Two protons and three neutrons in the 0h11/2 shell with a Gaussian force: bounds on the lowest I = 15/2, T = 1/2 level

Two protons and three neutrons occupy one j = 11/2 orbit, a finite basis of 24 states. In MeV,
H = −2 n₀ − 1.87 n₁ − 1.66 n₂ − 1.43 n₃ − 1.21 n₄ − 1.04 n₅ − 0.92 n₆ − 0.84 n₇ − 0.82 n₈ − 0.85 n₉ − 0.98 n₁₀ − 1.55 n₁₁,
where n_J counts the pairs of angular momentum J = 0, …, 11 (isospin 1 for even J, 0 for odd). The pair energies come, scaled and rounded, from an attraction ∝ exp(−r²/μ²) that is the same in all partial waves, with μ = 1.5 in units of the oscillator length. Bound E, the lowest of the 36 levels with total spin I = 15/2 and isospin T = 1/2.

Bounds are rounded outwards (lower ones down, upper ones up), and the certificate's collected terms down. Gaps and percentages come from the printed numbers.

⟨H⟩ depends only on the mean n_J ≥ 0, so minimizing it under any conditions that every state obeys bounds E from below. There are 5·4/2 = 10 pairs, so E ≥ 10·(−2) = −20. Written as a sum over pairs, T² fixes Y = n₀ + n₂ + n₄ + n₆ + n₈ + n₁₀ at T(T + 1)/2 + 3·5·3/8 = 6. Likewise I² fixes X = 2 n₁ + 6 n₂ + 12 n₃ + 20 n₄ + 30 n₅ + 42 n₆ + 56 n₇ + 72 n₈ + 90 n₉ + 110 n₁₀ + 132 n₁₁ at I(I + 1) + 5·3·j(j + 1) = 255/4 + 2145/4 = 600. These sum rules give −17.54, at n₀ = 294/55, n₁₀ = 36/55 and n₁₁ = 4.

The square of the rank-k multipole operator (k = 2, …, 11) can't be negative. Recoupled into pairs, it is G_k = 5 + 2 Σ R_k(J) n_J ≥ 0, with R_k(J) = −12(−1)^J{11/2 11/2 J; 11/2 11/2 k} (a 6j symbol). The isovector one (k ≥ 1) is G′_k = 15 + 2 (Σ_(J even) − 3 Σ_(J odd)) R_k(J) n_J ≥ 0. The SO(5) quasi-spin Casimir gives n₀ = [(5 − v)(25 − v)/4 + t(t + 1) − 3/4]/12 at seniority v and reduced isospin t. State counting allows (v, t) = (3, 3/2), (3, 1/2) and (5, 1/2), with n₀ = 7/6, 11/12 and 0, so n₀ ≤ 7/6.

Of these 22 inequalities the minimum violates eight. Each step imposes the violated one that raises the bound most. Only the closest runners-up are named, and bounds come from the unrounded minima.
1. Imposing n₀ ≤ 7/6 gives E ≥ −16.28, at n₀ = 7/6, n₂ ≈ 4.42, n₁₀ ≈ 0.413 and n₁₁ = 4. In its place, G₁₁ (which was −5.7) would give −16.29, G₃ (which was −3.4) would give −16.60 and G′₁ (which was −15) would give −16.61.
2. G′₁ = 15 − (286 n₀ − 834 n₁ + 262 n₂ − 714 n₃ + 206 n₄ − 498 n₅ + 118 n₆ − 186 n₇ − 2 n₈ + 222 n₉ − 154 n₁₀ + 726 n₁₁)/143 is −15.3 there. Imposing G′₁ ≥ 0 gives E ≥ −15.72, at n₀ = 7/6, n₁ ≈ 1.05, n₂ ≈ 3.11, n₁₀ ≈ 1.73 and n₁₁ ≈ 2.95. In its place, G₁₁ (which was −2.7) would give −15.84 and G′₃ (which was −1.1) would give −16.20.
3. G₃ = 5 − (6006 n₀ + 4998 n₁ + 3198 n₂ + 1006 n₃ − 1058 n₄ − 2450 n₅ − 2730 n₆ − 1722 n₇ + 294 n₈ + 2358 n₉ + 2574 n₁₀ − 2178 n₁₁)/3003 is −1.7 there. Imposing G₃ ≥ 0 gives E ≥ −15.28, at n₀ = 7/6, n₁ ≈ 1.051, n₂ ≈ 2.026, n₄ ≈ 1.247, n₁₀ ≈ 1.560 and n₁₁ ≈ 2.949.
Now all 22 hold. For a certificate, subtract the conditions with rounded multipliers, collect terms, and give all 10 pairs the lowest coefficient:
H ≥ H − 0.0626 (7/6 − n₀) − 0.0742 G′₁ − 0.258 G₃ − 0.608 (Y − 6) − 0.00395 (X − 600)
≥ 3.5419 − 1.8810 n₀ − 1.8813 n₁ − 1.8810 n₂ − 1.7615 n₃ − 1.8811 n₄ − 1.6274 n₅ − 1.8673 n₆ − 1.3057 n₇ − 1.6882 n₈ − 0.8878 n₉ − 1.8813 n₁₀ − 1.8819 n₁₁
≥ 3.5419 − 10·1.8819 ≥ −15.28.
Leaving out one group at a time, the linear program falls to −15.72 without the odd-rank G_k, to −15.67 without the G′_k and to −15.33 without seniority, and can spare the even-rank G_k.

Trial states in this sector bound E from above. One of greatest G₂, with n_J ≈ 0.50, 0.42, 1.60, 0.56, 1.57, 0.40, 0.72, 0.11, 0.12, 0.02, 1.49, 2.49, gives E ≤ −13.75. The best I = 15/2, T = 1/2 vector in 479 determinants (30 ms), with n_J ≈ 0.62, 0.49, 1.63, 0.49, 1.28, 0.35, 0.75, 0.15, 0.28, 0.08, 1.44, 2.44, gives E ≤ −13.78. The best vector's excess of 1.50 MeV over −15.28 comes from the certificate's terms (multiplier times value in the unrounded state), led by 0.258·2.98 for G₃ (51%), 0.0742·4.07 for G′₁ (20%), 0.2545·0.352 for n₅ (6%), 0.5762·0.145 for n₇ (6%) and 0.9941·0.0837 for n₉ (6%).

For O of the form a†a†a† (T1) or a†a†a (T2), the three-body terms of O†O + OO† ≥ 0 cancel, which leaves 61 matrix conditions on the n_J, of size ≤ 12. Step 3 violates nine, above all T2 at rank 13/2 and isospin 1/2. That one implies −19 n₀ + 68 n₁ − 17 n₂ + 120 n₃ + 2 n₄ + 72 n₅ + 12 n₆ + 43 n₇ + 17 n₈ + 23 n₉ + 26 n₁₀ − 33 n₁₁ ≥ 0, where step 3 has −39, and this cut alone gives −15.18. With all 61, a minimum (uncertified) has n_J ≈ 1.17, 0.74, 1.87, 0.43, 1.15, 0.08, 0.08, 0.00, 0.00, 0.00, 1.73, 2.75.
conditions | E ≥ | gap | time
sum rules | −17.54 | 128% | <1 ms
linear program | −15.28 | 51% | 4 ms
+ T1 | −15.28 | 51% | 50 ms
+ T2 | −14.95 | 40% | 0.1 s
Gaps to the upper bound are shares of the 2.94 MeV of binding below −10.84, the mean energy of all T = 1/2 states. So −14.95 ≤ E ≤ −13.78 MeV, with the lower bound from the T2 row, whose own certificate isn't printed.

Adding ⟨H⟩ ≤ −13.78 and extremizing each n_J encloses its mean in the true lowest state.
J | linear program | + T1, T2
0 | 0.00 to 1.17 | 0.00 to 1.17
1 | 0.00 to 2.16 | 0.00 to 1.73
2 | 0.00 to 4.34 | 0.03 to 3.66
3 | 0.00 to 2.36 | 0.00 to 2.10
4 | 0.00 to 4.67 | 0.00 to 3.56
5 | 0.00 to 2.05 | 0.00 to 1.54
6 | 0.00 to 3.59 | 0.00 to 2.50
7 | 0.00 to 1.93 | 0.00 to 1.36
8 | 0.00 to 3.62 | 0.00 to 3.13
9 | 0.00 to 1.51 | 0.00 to 1.22
10 | 0.00 to 3.00 | 0.00 to 2.80
11 | 1.58 to 2.95 | 1.70 to 2.76
An average state of this isospin has n₁₁ = 46/39, so the lowest one has at least 1.4 times as many J = 11 pairs.